Can H₄³⁺ as a piece of the simple cubic lattice hold together at any size?

Nuclei 1–4, each of charge 1, are fixed at (0,0,0), (0,0,1), (0,1,1) and (1,1,1), in units of a. An electron in ℝ³, at distances r₁, …, r₄ from them, has H = −½Δ − 1/r₁ − 1/r₂ − 1/r₃ − 1/r₄ in atomic units. Does its ground energy E(a), plus the nuclear repulsion, ever fall below hydrogen's −0.5? If the charges are multiplied by t, below which t* does some size fall under the scaled atom's −0.5t²?

Bounds are rounded outwards (lower ones down, upper ones up), with coefficients of −1/a² rounded up and sizes after "up to" rounded down. The gap comes from the printed bounds.

The point group C₂ makes the sites within {1,4} and {2,3} equivalent. The repulsion is u/a with u = 3/1 + 2/1.41 + 1/1.73, which with exact distances is between 4.99 and 5.00. So H₄³⁺ can be bound only where B = a(−0.5 − E) exceeds u.

Large a. For any vector field F, ‖∇ψ + Fψ‖² ≥ 0 shows that E is above the least value of W = potential + ½div F − ½F². Take F radial, of size Z(1 − r²/(0.5a)²), within 0.5a of each nucleus Z, and zero elsewhere. There the other charges Z′, at distances xa, attract by at most Φ/a + Gr/a², with Φ = Σ Z′/x and G = Σ Z′/(x(x − 0.5)). So W ≥ −Z²/2 − Φ/a − Gr/a² + (Z²r²/2 − 2Zr)/(0.5a)². Minimizing over r leaves −Z²/2 − Φ/a − (2 + 0.25G/Z)²/(0.5a²). Outside, W is harmonic, and it jumps up on leaving a sphere, so it is no lower. With exact distances and Φ and G rounded up, E is above the least of these:
site 1: Φ = 1/1 + 1/1.41 + 1/1.73 ≈ 2.29 and G = 1/(1×0.5) + 1/(1.41×0.914) + 1/(1.73×1.23) ≈ 3.25, giving −0.5 − 2.29/a − 15.9/a²;
site 2: Φ = 2/1 + 1/1.41 ≈ 2.71 and G = 2/(1×0.5) + 1/(1.41×0.914) ≈ 4.78, giving −0.5 − 2.71/a − 20.5/a².

Small a. E rises with a (Lieb–Simon) from the united atom's −8, so B ≤ u up to a = 4.99/7.5 ≥ 0.66. Birman–Schwinger floors carry that on. They keep 6 shells of Sturmians a site, and overstate the attraction by giving all later shells the next one's strength, 1/7:
E(0.66) ≥ −4.11 covers a ≤ 4.99/3.61, so up to 1.3.
E(1.3) ≥ −2.75 covers a ≤ 4.99/2.25, so up to 2.2.
E(2.2) ≥ −1.92 covers a ≤ 4.99/1.42, so up to 3.5.
E(3.5) ≥ −1.4 covers a ≤ 4.99/0.9, so up to 5.5.
E(5.5) ≥ −1.11 covers a ≤ 4.99/0.61, so up to 8.1.
E(8.1) ≥ −1.03 covers a ≤ 4.99/0.53, so up to 9.4.
From 9.4 on, the large-a formula gives B ≤ 4.90 ≤ 4.99. So no size of this H₄³⁺ is bound. With 1, 2, 3 and 4 shells the steps only get to 1.7, 3.2, 4.7 and 6.3. It takes 6 steps with 6 shells (0.4 s) and 5 steps with 8 shells (0.9 s).

Charges times t, at size a/t, have t² times the energy and t³ times the repulsion, so t* = sup B/u. (Below it the cluster beats one atom and bare nuclei, though it may still break up in other ways.) The floors below use 11 shells, or where starred Neumann bracketing with a sphere around each nucleus. Between rows E rises, and a²E lies above its chord, being a minimum of functions linear in a. That gives a ceiling on B throughout the stretch from the row before. The last column, from Gaussians, is uncertified.
a | E ≥ | B ≤ | B ≤, throughout | B ≈
0.5 | −4.717 | 2.11 | 2.36 | 2.11
1 | −3.236 | 2.74 | 2.74 | 2.73
1.5 | −2.492 | 2.99 | 2.99 | 2.99
2 | −2.044 | 3.09 | 3.09 | 3.08
2.5 | −1.745 | 3.12 | 3.12 | 3.10
3 | −1.532 | 3.10 | 3.12 | 3.09
4 | −1.254 | 3.02 | 3.11 | 2.99
5 | −1.089 | 2.95 | 3.02 | 2.89
6 | −0.9854 | 2.92 | 2.96 | 2.81
8 | −0.8759 | 3.01 | 3.05 | 2.74
10 | −0.8250 | 3.25 | 3.26 | 2.72
12 | −0.8002 | 3.61 | 3.61 | 2.71
15 | −0.7687* | 4.04 | 4.04 | 2.71
20 | −0.6833* | 3.67 | 4.07 | 2.71
Beyond 20, the large-a formula gives B ≤ 3.74. At a = 2.5 a Sturmian trial function has E ≤ −1.738, so B reaches 3.09. The ceiling 4.07 comes from 15 ≤ a ≤ 20, where B is really about 2.71, so most of the slack there is in the floors. So 3.09/5 ≤ t* ≤ 4.07/4.99, or t* is in [0.618, 0.816], a gap of 32% of the lower end.